Weighted Anderson clusters for a spin-½ Heisenberg strip with four sites and one triangle per cell

Each cell n ∈ ℤ has spins aₙ, bₙ, cₙ and dₙ of length ½ (ħ = 1), and

H = Σₙ [aₙ·bₙ + aₙ·cₙ + bₙ·cₙ + 0.5 cₙ·dₙ + dₙ·dₙ₊₁].

Bound the ground-state energy per cell, e, by sharing each coupling among its copies in a finite cluster, equally and then optimally.

Gaps come from the printed, rounded bounds. A tiny safety margin can put a bound just below a level that is a round number.

If the translates of K add up to H, then e is at least K's lowest level. All bounds are verified and rounded outwards. On the consecutive sites d₁, a₂, b₂, c₂, d₂ (written d₁…d₂), equal shares give

K = a₂·b₂ + a₂·c₂ + b₂·c₂ + (1/2) c₂·d₂ + d₁·d₂.

The sectors of K begin at −(9 + 2√3)/8 ≈ −1.55801 for total spin ½ (5 multiplets), −0.610 for 3/2 (4) and 1.125 for 5/2 (1). So e ≥ −1.559.

On d₁…d₃, equal shares give

K = (1/2) (a₂·b₂ + a₃·b₃ + a₂·c₂ + a₃·c₃ + b₂·c₂ + b₃·c₃ + d₁·d₂ + d₂·d₃) + (1/4) (c₂·d₂ + c₃·d₃).

The sectors of K begin at −1.423 for total spin ½ (42 multiplets), −1.322 for 3/2 (48), −0.666 for 5/2 (27), 0.173 for 7/2 (8) and 1.125 for 9/2 (1). So e ≥ −1.423.

The lowest multiplet has ⟨c₂·d₂⟩ = −0.24 and ⟨c₃·d₃⟩ = −0.62; ⟨d₁·d₂⟩ = −0.58 and ⟨d₂·d₃⟩ = −0.34. To first order, moving part of a positive coupling to a copy with a higher mean raises the level. Optimizing and rounding gives

K = a₂·b₂ + a₂·c₂ + b₂·c₂ + 0.5 c₂·d₂ + 0.5 d₁·d₂ + 0.5 d₂·d₃.

The sectors of K begin at −1.37500 for total spin ½, −1.37500 for 3/2, −1.375 for 5/2, −0.602 for 7/2 and 1.125 for 9/2. So e ≥ −1.37501. These shares leave a₃, b₃ and c₃ out altogether. This cluster's −1.375 in the table below was confirmed in exact arithmetic.

Matrix-product states of bond dimension χ give e ≤ −1.187 (χ = 2), −1.309 (χ = 4), −1.325 (χ = 8), −1.328 (χ = 16) and −1.329 (χ = 32 to 48). For 13 of the 30 clusters tried, picked by their results, the table has the lower bound with equal shares, that level's total spin, and the bound with optimized shares. A gap is the distance to −1.329 as a fraction of |e| ≈ 1.329.

cluster | spins | states | equal shares | total spin | gap | optimized | gap | time
d₁…d₂ | 5 | 32 | −1.559 | ½ | 17% | −1.559 | 17% | 0.01 s
c₁…d₂ | 6 | 64 | −1.559 | 0 | 17% | −1.559 | 17% | 0.01 s
c₁…a₃ | 7 | 128 | −1.559 | ½ | 17% | −1.559 | 17% | 0.01 s
a₁…d₂ | 8 | 256 | −1.559 | 0 | 17% | −1.559 | 17% | 0.01 s
a₁…a₃ | 9 | 512 | −1.559 | ½ | 17% | −1.559 | 17% | 0.01 s
b₁…b₃ | 9 | 512 | −2.266 | ½ | 71% | −1.559 | 17% | 0.07 s
c₁…c₃ | 9 | 512 | −1.559 | degenerate | 17% | −1.559 | 17% | 0.01 s
d₁…d₃ | 9 | 512 | −1.423 | ½ | 7.1% | −1.375 | 3.5% | 0.05 s
c₁…d₃ | 10 | 1024 | −1.416 | 0 | 6.5% | −1.37501 | 3.5% | 0.1 s
c₁…a₄ | 11 | 2048 | −1.416 | ½ | 6.5% | −1.37501 | 3.5% | 0.1 s
a₁…d₃ | 12 | 4096 | −1.416 | 0 | 6.5% | −1.37501 | 3.5% | 0.2 s
d₁…d₄ | 13 | 8192 | −1.397 | ½ | 5.1% | −1.365 | 2.7% | 0.6 s
c₁…d₄ | 14 | 16384 | −1.392 | 0 | 4.7% | −1.364 | 2.6% | 4 s

So −1.364 ≤ e ≤ −1.329. The lower bound comes from the row c₁…d₄, whose shares are listed below. Optimized, d₁…d₃ already beats the −1.392 of 14 spins with equal shares. The cluster a₁…a₃, which cuts d₀·d₁ on the left and a₃·b₃, a₃·c₃, d₂·d₃ on the right, leaves an optimized gap of 0.230, which is 5.0 times the 0.046 of d₁…d₃, which cuts c₁·d₁, d₀·d₁ on the left and d₃·d₄ on the right. On d₁…d₃ optimizing gains 0.048. With the rest kept equal, reweighting aₙ·bₙ, aₙ·cₙ, bₙ·cₙ and dₙ·dₙ₊₁ alone recovers 27% of the unrounded gain; cₙ·dₙ alone, over 99.9% (separate gains need not add up).

On c₁…d₄, the rounded shares below, listed from left to right, prove e ≥ −1.364. At the optimum, some state of the lowest level gives all copies of a term one mean. The means are uncertified.

term | copies' means at equal shares | new shares | common mean at the optimum | trial state
aₙ·bₙ | −0.75, −0.75, −0.75 | 0.25, 0.72, 0.03 | −0.750 | −0.750
aₙ·cₙ | 0.00, 0.00, 0.00 | 0.29, 0.68, 0.03 | −0.00004 | 0.000
bₙ·cₙ | 0.00, 0.00, 0.00 | 0.29, 0.68, 0.03 | 0.00004 | 0.000
cₙ·dₙ | −0.45, −0.35, −0.35, −0.45 | 0.03, 0.22, 0.22, 0.03 | −0.396 | −0.447
dₙ·dₙ₊₁ | −0.50, −0.31, −0.50 | 0.26, 0.48, 0.26 | −0.415 | −0.356

Periodic rings have the uncertified energies per cell −1.2588 for 3 cells (above [−1.364, −1.329]) and −1.3525 for 4 (inside).

With coupling J on aₙ·bₙ, aₙ·cₙ, bₙ·cₙ and dₙ·dₙ₊₁, the cluster d₁…d₃ has these rounded best shares. The upper bounds use χ ≤ 16.

J | equal-share bound | shares of aₙ·bₙ | aₙ·cₙ | bₙ·cₙ | cₙ·dₙ | dₙ·dₙ₊₁ | e ≥ | e ≤
0.25 | −0.5836 | 0.125, 0.125 | 0.2, 0.05 | 0.2, 0.05 | 0.45, 0.05 | 0.1, 0.15 | −0.5776 | −0.5755
0.5 | −0.839 | 0.25, 0.25 | 0.3, 0.2 | 0.3, 0.2 | 0.4, 0.1 | 0.2, 0.3 | −0.819 | −0.804
1.5 | −2.034 | 1.5, 0 | 1.5, 0 | 1.5, 0 | 0.5, 0 | 0.75, 0.75 | −1.972 | −1.894
2 | −2.652 | 2, 0 | 2, 0 | 2, 0 | 0.5, 0 | 1, 1 | −2.583 | −2.475